How much charge puts SiH¹⁴⁺'s 3dδ level at −12.5?

An electron in ℝ³ has H = −½Δ − λ(14/r_A + 1/r_B) in atomic units, with A and B fixed 0.4 apart. 3dδ is the lowest level with axial angular momentum 2. We enclose the coupling λ at which its energy is −12.5.

Bounds are rounded outwards (lower ones down, upper ones up), and the denominator ⟨P·WP⟩ is rounded down. Gaps come from the printed bounds.

Put ξ = (r_A+r_B)/0.4, η = (r_B−r_A)/0.4 and ψ = (x+iy)²e^(−ξ)P(ξ,η), with AB along z. Times 2r_Ar_B, the equation becomes LP = λWP, with W = 6ξ + 5.2η ≥ 0.8 and
LP = −(ξ²−1)(P_ξξ − 2P_ξ) − 6ξ(P_ξ − P) − (1−η²)(P_ηη − P) + 6ηP_η.
L is symmetric for the weight [(ξ²−1)(1−η²)]²e^(−2ξ), under which ξ and η are independent, with ⟨ξ⟩ = 77/26, ⟨ξ²⟩ = 257/26, ⟨η²⟩ = 1/7, ⟨η⁴⟩ = 1/21, ⟨η⁶⟩ = 5/231, ⟨η⁸⟩ = 5/429 and ⟨η¹⁰⟩ = 1/143.

λ is the lowest eigenvalue of this problem, and Temple's bound needs a floor ρ under the second. The values of 1/λ are the eigenvalues of the attraction relative to −½Δ + 12.5. For one charge Z they are (1/5)Z times 1/3 (once), 1/4, 1/5, …, from hydrogen's levels at m = 2. By Weyl's inequality, the sum's second is at most A's second plus B's first. So 1/λ₂ ≤ (14/5)(1/4) + (1/5)(1/3), and ρ = 30/23 will do. Adding the two top ones already gives λ ≥ 1.

L acts as
L(1) = 1 + 6ξ − η²,
L(η) = 7η + 6ξη − η³,
L(η²) = −2 + 15η² + 6ξη² − η⁴,
L(η³) = −6η + 25η³ + 6ξη³ − η⁵,
so P = 17 + 15η + 7η² + 2η³ has LP = 3 + 102ξ + 93η + 90ξη + 88η² + 42ξη² + 35η³ + 12ξη³ − 7η⁴ − 2η⁵ and WP = 102ξ + 88.4η + 90ξη + 78η² + 42ξη² + 36.4η³ + 12ξη³ + 10.4η⁴.
Then ⟨P·LP⟩/⟨P·WP⟩ ≈ 6928.667/6855.231, the mean, is between 1.01071 and 1.01072, so λ ≤ 1.01072. The residual f = LP − 1.01WP is
3 − 1.02ξ + 3.716η − 0.9ξη + 9.22η² − 0.42ξη² − 1.764η³ − 0.12ξη³ − 17.504η⁴ − 2η⁵.
Averaged over η, f² is about 13.738 − 8.2713ξ + 1.2975ξ², and its exact coefficients give ⟨f²⟩ ≤ 2.07. The variance is at most ⟨f²/W⟩/⟨P·WP⟩, and W ≥ 0.8 puts that under 2.07/(0.8×6855.231) ≤ 0.000378. Temple's bound, mean − variance/(ρ − mean), is λ ≥ 1.01071 − 0.000378/(30/23 − 1.01072) ≥ 1.0094.

Goerisch's device recovers what W ≥ 0.8 wastes: for any polynomial w, ⟨f²/W⟩ ≤ 2⟨fw⟩ − ⟨Ww²⟩ + ⟨(f−Ww)²⟩/0.8. From 2.59 at w = 0, the best w of degrees (0,1) in ξ and η gives 2.56 (λ ≥ 1.00943), (1,2) gives 0.974 (λ ≥ 1.01022), (1,4) gives 0.446 (λ ≥ 1.01048), (2,6) gives 0.198 (λ ≥ 1.01061) and (4,8) gives 0.131 (λ ≥ 1.01064).

At w = 0, dropping any term but the 17 from 17 + 15η + 7η² + 2η³ leaves only λ ≤ 1.05 without 15η, [0.79, 1.02] without 7η² and [0.997, 1.011] without 2η³.

Lehmann's method maximizes Temple's bound over all P of given degrees in ξ and η, still with ρ = 30/23. The small w has the same degrees as P, and the large w, which the gap refers to, one more in ξ and two more in η. Each row raises whichever degree turns out to help more.
degrees | λ ≥ (small w) | λ ≥ (large w) | λ ≤ | gap/λ | time
(0,0) | none | 0.948 | 1.049 | 10% | 1 ms
(0,1) | 0.9340 | 1.0042 | 1.0135 | 0.92% | 2 ms
(0,2) | 1.00407 | 1.00999 | 1.01081 | 0.081% | 3 ms
(0,3) | 1.00958 | 1.01050 | 1.01072 | 0.022% | 4 ms
(1,3) | 1.010466 | 1.010631 | 1.010681 | 0.0049% | 10 ms
(2,3) | 1.010568 | 1.010656 | 1.010678 | 0.0022% | 30 ms
(2,4) | 1.0106480 | 1.0106681 | 1.0106762 | 0.00080% | 40 ms
(3,4) | 1.0106677 | 1.0106736 | 1.0106759 | 0.00023% | 90 ms
(4,4) | 1.01067223 | 1.01067501 | 1.01067583 | 8.1×10⁻⁵% | 0.1 s

By scaling, charges 14 and 1 at the distance 0.4λ have the energy (−12.5)/λ². By the virial theorem, distance times energy falls as they part, so SiH¹⁴⁺ at 0.4 has 3dδ above (−12.5)/1.010675 ≥ −12.37.